Closed-form bounds for biphenylene in the Hubbard model

The molecule is C₁₂H₈, with the SMILES C1=CC=C2C(=C1)C1=CC=CC=C21. Its 12 carbons, numbered in that order, have one π orbital each, and the 14 bonds are 1–2–3–4–5–6, 7–8–9–10–11–12, 1–6, 4–12, 5–7 and 7–12. The Hamiltonian is H = −t Σ hᵢⱼ + U Σ nᵢ↑nᵢ↓, where hᵢⱼ = Σσ (c†ᵢσ cⱼσ + h.c.) hops along a bond. Here t = 1 and U = 1, so energies are in units of t.

We bracket E₀, the lowest energy of this finite lattice model with 12 π electrons, from the bond graph and its spectrum. Working figures are rounded, while bounds come from interval arithmetic.

Bounds are rounded outwards (lower ones down, upper ones up), and working figures to the nearest. Gaps and percentages come from the printed bounds.

The graph is bipartite, with the six atoms 1, 3, 5, 8, 10 and 12 on one sublattice and six on the other, so by Lieb's theorem the ground state has spin 0. Its adjacency matrix A has no zero eigenvalues, and the eigenvalues are ±x, where y = x² solves y⁶ − 14y⁵ + 69y⁴ − 154y³ + 162y² − 72y + 9 = 0. So x = 2.5321, 1.8019, 1.3473, 1.2470, 0.8794 and 0.4450. Dropping the repulsion gives E₀ ≥ −2Σx ≥ −16.506.

At half filling the repulsion equals 0.5Σ(nᵢ − 1)². Give each atom all of its repulsion and half of each hop. Its d neighbours act as one orbital with hopping √d/2, so that star's lowest energy is 0.25 − √(0.0625 + d). With eight of degree 2 and four of degree 3, E₀ ≥ −8×1.1862 − 4×1.5000 = −15.4896.

Langer and Mattis's bound splits H − 3 by spin, into two copies of Tσ + 0.25Σsᵢ(nᵢσ − ½), where Tσ is one spin's hopping and sᵢ = 2nᵢ,−σ − 1 = ±1 is conserved. With s the diagonal matrix of those signs, each is at least −½tr√(A² + 0.0625 − 0.25(As + sA)). Changing sign on one sublattice reverses only the last term, so by concavity it can be dropped:
E₀ ≥ 3 − tr√(A² + 0.0625) ≈ 3 − 2(2.5444 + 1.8192 + 1.3703 + 1.2718 + 0.9142 + 0.5104) = −13.8606, and the certified bound is E₀ ≥ −13.861.

From above, the free determinant has double occupancy 1/4 on each atom, so E₀ ≤ 3 − 2Σx ≤ −13.505.

The free determinant Φ can also be mixed with Σ(nᵢ↑ − ½)(nᵢ↓ − ½)Φ. Φ's bond orders pᵢⱼ = (sign A)ᵢⱼ are 0.691 (1–2), 0.621 (1–6), 0.683 (3–4), 0.565 (4–5) and 0.263 (4–12) up to symmetry. Before rounding, they have Σp⁴ = 2.194 over all pairs and Σp³ = 3.287 over bonds. By Wick's theorem the new state has norm² v = (12 + 2×2.194)/16 = 1.024, and lies (16.505 + 2×3.287)/(4v) = 5.635 above Φ. This two-state mixture has about −13.505 + 2.8175 − √(2.8175² + v), and gives E₀ ≤ −13.681.

With the two-state mixture, −13.861 ≤ E₀ ≤ −13.681, a gap of 1.3% of that state's binding energy from separate atoms. The ground state is also a trial state at any other U′, with energy E₀ + (U′ − 1)D, where D = Σ⟨nᵢ↑nᵢ↓⟩. Langer and Mattis's bound is −16.506 at U′ = 0 and −11.826 at U′ = 2, so (−11.826 + 13.681)/1 ≤ D ≤ (−13.681 + 16.506)/1. The mean double occupancy D/12 therefore lies between 0.154 and 0.236.